Raising a 2-RDM bound without knowing the answer: two C–C π bonds and one C–H σ bond of cis-hex-3-ene-1,5-diyne with its C5–C6 bond stretched to 2.25 Å

cis-hex-3-ene-1,5-diyne (C₆H₄, SMILES C#C/C=C\C#C, with its heavy atoms numbered from the left), with its C5–C6 bond stretched from 1.20 to 2.25 Å. It lies in the xy plane. Bond lengths in Å: C6–H10 1.05. We keep 6 electrons in 6 localized RHF/6-31G orbitals, and freeze the other 34. Filled in the mean field: 1 = σ(C6–H10), 2 = πz(C5–C6), 3 = π(C5–C6). Empty: 4 = πz*(C5–C6), 5 = π*(C5–C6), 6 = σ*(C6–H10).

H = Σ h_pq E_pq + ½ Σ (pq|rs)(E_pq E_rs − δ_qr E_ps), where E_pq = a_p†a_q + b_p†b_q, and a and b annihilate up and down electrons. Our bounds are for this finite model, defined by these rounded integrals, with h_pq = h_qp, (pq|rs) = (qp|rs) = (rs|pq) and all others zero. All energies are in millihartree.
h11 = −2818, h22 = −1905, h33 = −1931, h44 = −1719, h55 = −1878, h66 = −1760, h13 = 1, h15 = −4, h16 = −236, h24 = 304, h35 = 340, h56 = 2
(11|11) = 659, (11|22) = 353, (11|33) = 347, (11|44) = 302, (11|55) = 347, (11|66) = 617, (22|22) = 345, (22|33) = 330, (22|44) = 351, (22|55) = 344, (22|66) = 316, (33|33) = 371, (33|44) = 348, (33|55) = 392, (33|66) = 313, (44|44) = 416, (44|55) = 386, (44|66) = 275, (55|55) = 431, (55|66) = 313, (66|66) = 655
(12|12) = 40, (13|13) = 37, (14|14) = 28, (15|15) = 37, (16|16) = 136, (23|23) = 13, (24|24) = 132, (25|25) = 12, (26|26) = 16, (34|34) = 12, (35|35) = 167, (36|36) = 14, (45|45) = 16, (46|46) = 13, (56|56) = 17
(11|13) = 1, (11|15) = 1, (11|16) = 37, (11|24) = −145, (11|35) = −160, (11|56) = 1, (22|13) = −1, (22|15) = 1, (22|16) = 61, (22|24) = −30, (22|35) = −26, (33|13) = −1, (33|15) = 1, (33|16) = 59, (33|24) = −10, (33|35) = −10, (44|13) = −1, (44|16) = 52, (44|24) = 44, (44|35) = 46, (55|13) = −1, (55|15) = 1, (55|16) = 63, (55|24) = 13, (55|35) = 22, (66|13) = 2, (66|16) = −38, (66|24) = −122, (66|35) = −134, (66|56) = 1
(12|14) = −34, (12|26) = 21, (12|46) = −20, (13|15) = −37, (13|36) = 19, (13|56) = −22, (14|26) = −18, (14|46) = 18, (15|35) = −1, (15|36) = −20, (15|56) = 23, (16|24) = −38, (16|35) = −42, (16|36) = 2, (16|56) = −1, (23|25) = −3, (23|34) = −1, (23|45) = 13, (24|35) = 124, (24|36) = −1, (25|34) = 12, (25|45) = 1, (26|46) = −13, (34|45) = 4, (35|36) = −1, (36|56) = −15

We want a good lower bound on the energy E of the lowest singlet, and will compare with a trial state only at the end. The variational 2-RDM (two-electron reduced density matrix) lower bound, or bootstrap, is a semidefinite program. Its unknowns are the one- and two-body moments (expectation values), and it minimizes ⟨H⟩ under conditions that the true state meets. The moments that it finds, the minimizer, need not be those of any state. They can be taken real, and averaged over spin rotations and the changes of orbitals' signs that leave H unchanged. We start with the sum rules ⟨N⟩ = 6, ⟨E_pq N⟩ = 6⟨E_pq⟩ and ⟨S²⟩ = 0, and with ⟨O†O⟩ ≥ 0 for every O that removes two electrons (the P condition), adds two (Q) or moves one (G). At each step we try further conditions, going on to larger ones, up to a limit, if none gains much. We shortlist them by their results, and from that list keep the cheapest that gains at least three quarters as much as the best.

For orbital 1, say, α1 = a1†a1, β1 = b1†b1, α1′ = 1 − α1, n1 = E11, m1 = 2 − n1, S1 is its spin, and z1, s1 and d1 project on zero, single and double occupation. Numbers are computed in floating point unless they are called proved. Proved bounds are rounded outwards. Unproved energies and gains can be off by 1 in their last digit, as we round them so that they add up. Working uses the printed numbers, an expectation value given without working uses the unrounded moments, and a 0 may be a small number rounded.

Step 1. P, Q and G give −8179.132. We show a few of the moments, rounded, in units of 10⁻⁴.
moment | meaning | minimizer
n5 | electrons in π*(C5–C6) | 3595
m3 | holes in π(C5–C6) | 3568
m2 | holes in πz(C5–C6) | 2628
m3n5 | holes in π(C5–C6) times electrons in π*(C5–C6) | 6421
m2n4 | holes in πz(C5–C6) times electrons in πz*(C5–C6) | 4351
n4n5 | electrons in πz*(C5–C6) times electrons in π*(C5–C6) | 1407
S2·S3 | spin correlation of πz(C5–C6) and π(C5–C6) | −541
S4·S5 | spin correlation of πz*(C5–C6) and π*(C5–C6) | −538
S2·S4 | spin correlation of πz(C5–C6) and πz*(C5–C6) | −379
E53² | a pair from π(C5–C6) to π*(C5–C6) | −6591
E42² | a pair from πz(C5–C6) to πz*(C5–C6) | −5305
E42E53 | electrons from πz(C5–C6) to πz*(C5–C6) and from π(C5–C6) to π*(C5–C6) | −4992

Erdahl's T1 condition is ⟨O†O + OO†⟩ ≥ 0 for any sum O of products of three annihilators. The three-body terms cancel. T2 is like T1, but for products of a creator followed by two annihilators. The negative eigenvalues of the whole T1 matrix, over spin orbitals, add up to −2508 in those units, with most weight on products of the orbitals 345 (16%), 235 (15%), 234 (15%) and 245 (11%). Those of T2 add up to −14309, led by 5†35 (5%), 3†35 (5%), 3†23 (4%) and 4†24 (4%).

To find the numbered tests, we scan thousands of simple inequalities at the minimizer, and pick a few that it breaks, favouring short ones with a large estimated gain.

(1) The spin of πz*(C5–C6) can couple to π(C5–C6) only while that holds one electron, and S3·S4 is −¾ in a singlet and ¼ in a triplet. So S3·S4 ≤ ¼ s3.
⟨¼ s3 − S3·S4⟩ = ¼(731) − 272 ≈ −89, which is impossible.

(2) This tests the amplitude for moving two electrons from π(C5–C6) and πz*(C5–C6) to πz(C5–C6) and π*(C5–C6) with the T2 operators u = b4†b3a5, v = b2†a3b3 and w = b4†a5b5, writing (u,v) for ⟨u†v + vu†⟩.
(u,u) = ⟨β3β4′α5 + β3′β4α5′⟩ = ⟨½ n5 + ¼ m3n4 − ¼ m3n5 − ¼ n4n5 − ⅓ S3·S4 − ⅓ S3·S5 + ⅓ S4·S5⟩ = ½(3595) + ¼(1381) − ¼(6421) − ¼(1407) − ⅓(272) − ⅓(−241) + ⅓(−538) ≈ −3.9, which is already impossible
(v,v) = ⟨β2′α3β3 + β2α3′β3′⟩ = ⟨½ m2 + z3 − ½ m2m3⟩ = ½(2628) + 1418 − ½(1374) = 2045
(w,w) = ⟨β4′α5β5 + β4α5′β5′⟩ = ⟨½ n4 + d5 − ½ n4n5⟩ = ½(2600) + 1422 − ½(1407) = 2018.5
(u,v) = ⟨a5†b2†b4a3⟩ = ⟨⅙ E23E54 + ⅓ E53E24⟩ = ⅙(−3388) + ⅓(3079) ≈ 462
(u,w) = ⟨b5†b3β4 − b5†b3α5⟩ = ⟨−½ E53n5 + ⅙ E53n4 − ⅙ E43E54⟩ = −½(62) + ⅙(−761) − ⅙(386) ≈ −222
(v,w) = 0
For O = 11u − 2v + w, (O,O) = 121(−3.9) + 4(2045) + 2018.5 − 44(462) + 22(−222) − 4(0) ≈ −15485, which is impossible.

Braces limit O to some orbitals. Three sets in braces give the orbitals for each of O's three factors. Doublet or quartet limits O to that spin. We can ask that a few orbitals have a positive reduced density matrix, with only the electron numbers and spins that the other orbitals can complete. Its higher moments are new unknowns, shared with any other condition on those orbitals.
A condition's cost is its number of Lagrange multipliers: one for an equation or inequality, and r(r + 1)/2 for each spin block with r rows, which makes 2034 for P, Q and G. Its least eigenvalue is that of its matrix at the current minimizer, in the moments' units, with a row for each distinct product of operators. Its gain is the rise in the bound when we add it and solve again. A density matrix has a row for each allowed state. Higher moments are chosen to make the least eigenvalue as large as possible, even where kept conditions share them.
To search for good orbitals for a type of condition, we estimate the gains of many choices, solve with up to three of the most promising, and list the best. Other candidates may just take the orbitals of a numbered test. In all we solve with 16 conditions, and list 9.
condition | cost | least eigenvalue | gain
(2) alone | 1 | – | 0.631
(1) alone | 1 | – | 0.159
(2) with any coefficients | 6 | −125 | 0.635
density matrix of {3,4} | 15 | −44 | 0.159
doublet T2 on {2,4}†{5}{3,5} | 21 | −204 | 1.121
T1 on {3,4,5} | 37 | −171 | 0.763
T2 on {3,4} | 39 | −37 | 0.012
T2 on {2,3,4}†{5}{3,4,5} | 141 | −206 | 1.183
T1 on {2,3}{2,3,5}{3,4,5} | 146 | −216 | 2.313
We keep T1 on {2,3}{2,3,5}{3,4,5}, and the bound rises to −8176.819.

Step 2. From here on we mostly pick moments that have changed a lot, or that a test below depends on.
moment | meaning | last minimizer | minimizer
z1 | σ(C6–H10) empty | 95 | 99
m2n6 | holes in πz(C5–C6) times electrons in σ*(C6–H10) | 153 | 127
S3·S4 | spin correlation of π(C5–C6) and πz*(C5–C6) | 272 | 143
E12E64 | electrons from πz(C5–C6) to σ(C6–H10) and from πz*(C5–C6) to σ*(C6–H10) | 60 | 80
E53E24 | electrons from π(C5–C6) to π*(C5–C6) and from πz*(C5–C6) to πz(C5–C6) | 3079 | 2586

The negative eigenvalues of T1 add up to −1074, led by 146 (14%), 156 (13%), 136 (13%) and 234 (9%). Those of T2 add up to −5228, led by 2†16 (5%), 4†24 (4%), 5†35 (4%) and 3†16 (4%).

(3) An odd number of electrons in σ(C6–H10), πz(C5–C6) and σ*(C6–H10) leaves a net spin. With Y = m1 − m2 − n6 + 1 and T = S1 + S2 − S6, Y + 2Tz is odd, so its square is at least 1, and averaging over rotations gives 3Y² + 4T² ≥ 3.
⟨Y²⟩ = ⟨1 + 3 m1 − m2 − n6 + 2 z1 + 2 z2 + 2 d6 − 2 m1m2 − 2 m1n6 + 2 m2n6⟩ = 10000 + 3(222) − 2696 − 222 + 2(99) + 2(852) + 2(99) − 2(166) − 2(417) + 2(127) = 8936
⟨T²⟩ = ⟨¾ s1 + ¾ s2 + ¾ s6 + 2 S1·S2 − 2 S1·S6 − 2 S2·S6⟩ = ¾(24) + ¾(993) + ¾(24) + 2(−12) − 2(4) − 2(5) ≈ 739
⟨3Y² + 4T² − 3⟩ = 3(8936) + 4(739) − 30000 = −236, which is impossible.

(4) W = 2 S1·S3 + S1·S2 vanishes unless σ(C6–H10) has an unpaired electron. If only orbital 3 has one too, W ≥ −3/2, and if only 2 has, W ≥ −¾. If both have, W is ¾ in the quartet and −¾ ± ½√3 in the doublets. So, rounding down, W ≥ −(13/8) s1.
⟨(13/8) s1 + 2 S1·S3 + S1·S2⟩ = (13/8)(24) + 2(−24) + (−12) = −21, which is impossible.

(5) This tests the amplitude for moving two electrons from πz(C5–C6) and πz*(C5–C6) to σ(C6–H10) and σ*(C6–H10) with the T2 operators u = b1†a1b4, v = b2†a1b6 and w = b1†a1b2.
(u,u) = ⟨α1β1′β4 + α1′β1β4′⟩ = ⟨½ m1 − z1 − ⅔ S1·S4⟩ = ½(222) − 99 − ⅔(12) = 4
(v,v) = ⟨α1β2′β6 + α1′β2β6′⟩ = ⟨½ m1 − ¼ m1m2 − ¼ m1n6 + ¼ m2n6 + ⅓ S1·S2 − ⅓ S1·S6 − ⅓ S2·S6⟩ = ½(222) − ¼(166) − ¼(417) + ¼(127) + ⅓(−12) − ⅓(4) − ⅓(5) = −10, which is already impossible
(w,w) = ⟨α1β1′β2 + α1′β1β2′⟩ = ⟨½ m1 − z1 − ⅔ S1·S2⟩ = ½(222) − 99 − ⅔(−12) = 20
(u,v) = ⟨−b1†b6†b4b2⟩ = ⟨−⅙ E12E64 + ⅙ E62E14⟩ = −⅙(80) + ⅙(−46) = −21
(u,w) = ⟨−b4†b2α1′ + b4†b2β1′⟩ = ⟨−⅙ E42m1 + ⅓ E41E12⟩ = −⅙(−11) + ⅓(31) ≈ 12.2
(v,w) = 0
For O = 3u + 3v − w, (O,O) = 9(4) + 9(−10) + 20 + 18(−21) − 6(12.2) − 6(0) ≈ −485, which is impossible.

We solve with 17 conditions, and list 9.
condition | cost | least eigenvalue | gain
(4) alone | 1 | – | 0.079
T2 on {1,3} | 39 | −3.7 | 0.018
T1 on {1}{1,6}{2,3,4,5} | 88 | −32 | 1.463
T2 on {1,2}†{1}{2,4,6} | 99 | −35 | 0.577
density matrix of {1,2,6} | 105 | −2.7 | 0.657
(4) for every choice of orbitals | 120 | – | 0.134
doublet T2 on {1,6}†{1,6}{3,5} | 136 | −52 | 1.597
T2 on {1,6}†{1,6}{3,5} | 172 | −52 | 1.628
T1 on {1,3,5,6} | 220 | −51 | 1.825
We keep T1 on {1}{1,6}{2,3,4,5}, and the bound rises to −8175.356.

Step 3.
moment | meaning | last minimizer | minimizer
m3 | holes in π(C5–C6) | 3558 | 3536
S2·S3 | spin correlation of πz(C5–C6) and π(C5–C6) | −556 | −530
S4·S5 | spin correlation of πz*(C5–C6) and π*(C5–C6) | −552 | −520
E42 | an electron from πz(C5–C6) to πz*(C5–C6) | 583 | 581
E13E65 | electrons from π(C5–C6) to σ(C6–H10) and from π*(C5–C6) to σ*(C6–H10) | 61 | 99

The negative eigenvalues of T1 add up to −963, led by 156 (12%), 136 (11%), 245 (10%) and 234 (10%). Those of T2 add up to −4042, led by 5†35 (5%), 2†16 (5%), 4†24 (5%) and 4†16 (4%).

(6) This tests the amplitude for moving two electrons from π(C5–C6) and π*(C5–C6) to σ(C6–H10) and σ*(C6–H10) with the T2 operators u = b2†a1a6, v = b2†a2a4, w = b2†a3a5 and x = b3†a3a4.
(u,u) = ⟨α1β2′α6 + α1′β2α6′⟩ = ⟨½ m1 − ¼ m1m2 − ¼ m1n6 + ¼ m2n6 + ⅓ S1·S2 + ⅓ S1·S6 + ⅓ S2·S6⟩ = 10
(v,v) = ⟨α2β2′α4 + α2′β2α4′⟩ = ⟨½ m2 − z2 + ⅔ S2·S4⟩ = 260
(w,w) = ⟨β2′α3α5 + β2α3′α5′⟩ = ⟨½ m3 − ¼ m2m3 + ¼ m2n5 − ¼ m3n5 + ⅓ S2·S3 + ⅓ S2·S5 + ⅓ S3·S5⟩ = 35
(x,x) = ⟨α3β3′α4 + α3′β3α4′⟩ = ⟨½ m3 − z3 + ⅔ S3·S4⟩ = 521
(u,v) = ⟨a1†a6†a4a2⟩ = ⟨⅙ E12E64 − ⅙ E62E14⟩ = 24
(u,w) = ⟨a1†a6†a5a3⟩ = ⟨⅙ E13E65 − ⅙ E63E15⟩ = 27
(u,x) = 0
(v,w) = ⟨a3†a5†a4a2⟩ = ⟨⅙ E32E54 − ⅙ E52E34⟩ = −62
(v,x) = ⟨−a2†b3†b2a3⟩ = ⟨⅔ S2·S3⟩ = −353
(w,x) = ⟨−a5†b3†b2a4⟩ = ⟨−⅓ E32E54 − ⅙ E52E34⟩ = 86
For O = 3u − 2v − 2w − x, (O,O) = 9(10) + 4(260) + 4(35) + 521 − 12(24) − 12(27) − 6(0) + 8(−62) + 4(−353) + 4(86) = −385, which is impossible.

We solve with 18 conditions, and list 9.
condition | cost | least eigenvalue | gain
(6) alone | 1 | – | 0.323
(6) with any coefficients | 10 | −22 | 0.371
T1 on {1,2,6} | 37 | −13 | 0.359
T2 on {1,2} | 39 | 19 | 0.000
T2 on {1,2,4,6}†{1}{4,6} | 172 | −20 | 0.332
T1 on {2,6}{1,3,4}{1,3,4} | 192 | −22 | 0.736
T1 on {1,3,5,6} | 220 | −26 | 1.296
density matrices of all pairs | 225 | −0.42 | 0.024
doublet T2 on {3,4,5}†{2,4}{2,3,4,5} | 666 | −70 | 1.224
We keep T1 on {1,3,5,6}, and the bound rises to −8174.060.

Step 4.
moment | meaning | last minimizer | minimizer
m1 | holes in σ(C6–H10) | 214 | 204
m1m3 | holes in σ(C6–H10) times holes in π(C5–C6) | 155 | 120
S2·S3 | spin correlation of πz(C5–C6) and π(C5–C6) | −530 | −513
E53² | a pair from π(C5–C6) to π*(C5–C6) | −6323 | −6353
E41E62 | electrons from σ(C6–H10) to πz*(C5–C6) and from πz(C5–C6) to σ*(C6–H10) | 692 | 707

The negative eigenvalues of T1 add up to −609, led by 245 (16%), 234 (13%), 156 (10%) and 136 (10%). Those of T2 add up to −3238, led by 4†24 (6%), 5†35 (5%), 2†24 (5%) and 3†35 (4%).

(7) This tests the amplitude for moving two electrons from σ(C6–H10) and πz*(C5–C6) to πz(C5–C6) and σ*(C6–H10) with the T2 operators u = a2†a1a6, v = b2†b1a6, w = b4†a6b6 and x = b4†a1b1.
(u,u) = ⟨α1α2′α6 + α1′α2α6′⟩ = ⟨½ m1 − ¼ m1m2 − ¼ m1n6 + ¼ m2n6 − ⅓ S1·S2 + ⅓ S1·S6 − ⅓ S2·S6⟩ = 24
(v,v) = ⟨β1β2′α6 + β1′β2α6′⟩ = ⟨½ m1 − ¼ m1m2 − ¼ m1n6 + ¼ m2n6 − ⅓ S1·S2 − ⅓ S1·S6 + ⅓ S2·S6⟩ = 24
(w,w) = ⟨β4′α6β6 + β4α6′β6′⟩ = ⟨½ n4 + d6 − ½ n4n6⟩ = 1318
(x,x) = ⟨α1β1β4′ + α1′β1′β4⟩ = ⟨1 − m1 − ½ n4 + z1 + ½ m1n4⟩ = 8619
(u,v) = ⟨a1†b2†b1a2⟩ = ⟨−⅔ S1·S2⟩ = 12
(u,w) = ⟨−a2†b6†b4a1⟩ = ⟨−⅓ E21E64 − ⅙ E61E24⟩ = −156
(u,x) = ⟨a6†b4†b1a2⟩ = ⟨⅓ E41E62 + ⅙ E61E42⟩ = 344
(v,w) = ⟨−b2†b6†b4b1⟩ = ⟨−⅙ E21E64 + ⅙ E61E24⟩ = −153
(v,x) = ⟨a6†b4†b2a1⟩ = ⟨⅙ E41E62 + ⅓ E61E42⟩ = 335
(w,x) = ⟨a6†b6†b1a1⟩ = ⟨½ E61²⟩ = −757
For O = 16u + 15v + 3w − x, (O,O) = 256(24) + 225(24) + 9(1318) + 8619 + 480(12) + 96(−156) − 32(344) + 90(−153) − 30(335) − 6(−757) = −7477, which is impossible.

We solve with 11 conditions, and list 7.
condition | cost | least eigenvalue | gain
(7) with any coefficients | 10 | −15 | 0.140
T2 on {2,4}†{1,6}{1,6} | 39 | −18 | 0.311
T2 on {1,2} | 39 | 19 | 0.000
T1 on {1,6}{1,6}{2,4,6} | 58 | −16 | 0.561
doublet T2 on {1,3,5,6}†{2,4}{2,4} | 136 | −11 | 0.005
doublet T2 on {3,4,5}†{2,4}{2,3,4,5} | 666 | −71 | 1.167
T1 on {1,2,4,5,6} | 875 | −22 | 1.074
We keep doublet T2 on {3,4,5}†{2,4}{2,3,4,5}, and the bound rises to −8172.893.

Step 5.
moment | meaning | last minimizer | minimizer
n4 | electrons in πz*(C5–C6) | 2645 | 2609
S2·S5 | spin correlation of πz(C5–C6) and π*(C5–C6) | 148 | 90
S3·S5 | spin correlation of π(C5–C6) and π*(C5–C6) | −221 | −167
E41E62 | electrons from σ(C6–H10) to πz*(C5–C6) and from πz(C5–C6) to σ*(C6–H10) | 707 | 816
E53E24 | electrons from π(C5–C6) to π*(C5–C6) and from πz*(C5–C6) to πz(C5–C6) | 2537 | 2258

The negative eigenvalues of T1 add up to −521, led by 234 (12%), 245 (11%), 126 (10%) and 156 (9%). Those of T2 add up to −2315, led by 5†35 (5%), 3†35 (5%), 2†16 (5%) and 4†16 (5%).

(8) This tests the amplitude for moving two electrons from πz(C5–C6) and πz*(C5–C6) to σ(C6–H10) and σ*(C6–H10) with the T2 operators u = b5†a1a6, v = b5†a2a4 and w = b5†a3a5.
(u,u) = ⟨α1β5′α6 + α1′β5α6′⟩ = ⟨½ n6 + ¼ m1n5 − ¼ m1n6 − ¼ n5n6 + ⅓ S1·S5 + ⅓ S1·S6 + ⅓ S5·S6⟩ = 9
(v,v) = ⟨α2α4β5′ + α2′α4′β5⟩ = ⟨½ n4 − ¼ m2n4 + ¼ m2n5 − ¼ n4n5 + ⅓ S2·S4 + ⅓ S2·S5 + ⅓ S4·S5⟩ = 31
(w,w) = ⟨α3α5β5′ + α3′α5′β5⟩ = ⟨½ n5 − d5 + ⅔ S3·S5⟩ = 301
(u,v) = ⟨a1†a6†a4a2⟩ = ⟨⅙ E12E64 − ⅙ E62E14⟩ = 23
(u,w) = ⟨a1†a6†a5a3⟩ = ⟨⅙ E13E65 − ⅙ E63E15⟩ = 10
(v,w) = ⟨a3†a5†a4a2⟩ = ⟨⅙ E32E54 − ⅙ E52E34⟩ = −69
For O = 5u − 4v − w, (O,O) = 25(9) + 16(31) + 301 − 40(23) − 10(10) + 8(−69) = −550, which is impossible.

We solve with 14 conditions, and list 7.
condition | cost | least eigenvalue | gain
(8) alone | 1 | – | 0.142
density matrices of all pairs | 225 | 0.41 | 0.000
T2 on {1,2,6} | 423 | −7.2 | 0.063
T1 on {1,4,6}{1,2,3,6}{1,2,3,6} | 650 | −21 | 1.022
T1 on {1,2,4,5,6} | 875 | −22 | 1.118
doublet T2 on {2,3,4,5}†{2,4}{2,3,4,5} | 1176 | −61 | 1.226
T2 on {2,3,4,5}†{2,5}{3,4,5} | 1200 | −58 | 0.542
We keep T1 on {1,4,6}{1,2,3,6}{1,2,3,6}, and the bound rises to −8171.871.

We stop here, at our limit of five steps.

How much is still missing? The bound has risen by 7.261, while the sum of T2's negative eigenvalues, in units of 10⁻³, has gone from −1431 to −190. But that sum can't see what T2 itself misses, so a small one doesn't mean a small gap. To know, we need an upper bound.
A configuration lists the number of electrons in each orbital. The upper bound comes from a trial state, here the lowest singlet eigenvector, at −8163.340. Its main configurations, with their weights rounded down, are 222000 71.2%, 220020 11.7%, 211110 6.6%, 202200 5.7%, 200220 2.3%, 212100 0.92%. So the gap was 15.792 and is now 8.531, with 46% of it closed.

T2′ extends T2 by letting each of its two squares add its own single annihilators, on any of the same orbitals, to O.
These five additions cost 1770. Leaving out each addition in turn would lose 0.257, 0.000, 0.772, 1.260 and 1.022. So T1 on {1}{1,6}{2,3,4,5} could now be dropped. For comparison, P, Q and G would leave 8.965 with all of T1 at a cost of 2695, or 4.899 with all of T2′ at a cost of 30201.

For the conditions that we kept, the Lagrange multipliers write H as a constant plus terms with nonnegative expectation values (a sum-of-squares certificate, too long to print). Rounding them and the trial state, checking in exact arithmetic and rounding the result outwards proves −8171.871 ≤ E ≤ −8163.340.
Evaluating the certificate in the trial state shows where the remaining gap is, rounded so as to add up: 0.752 in P, 0.314 in Q, 4.423 in G, 0.181 in T1 on {2,3}{2,3,5}{3,4,5}, 0.419 in T1 on {1,3,5,6}, 1.894 in doublet T2 on {3,4,5}†{2,4}{2,3,4,5} and 0.548 in T1 on {1,4,6}{1,2,3,6}{1,2,3,6}. The other condition has under 0.001.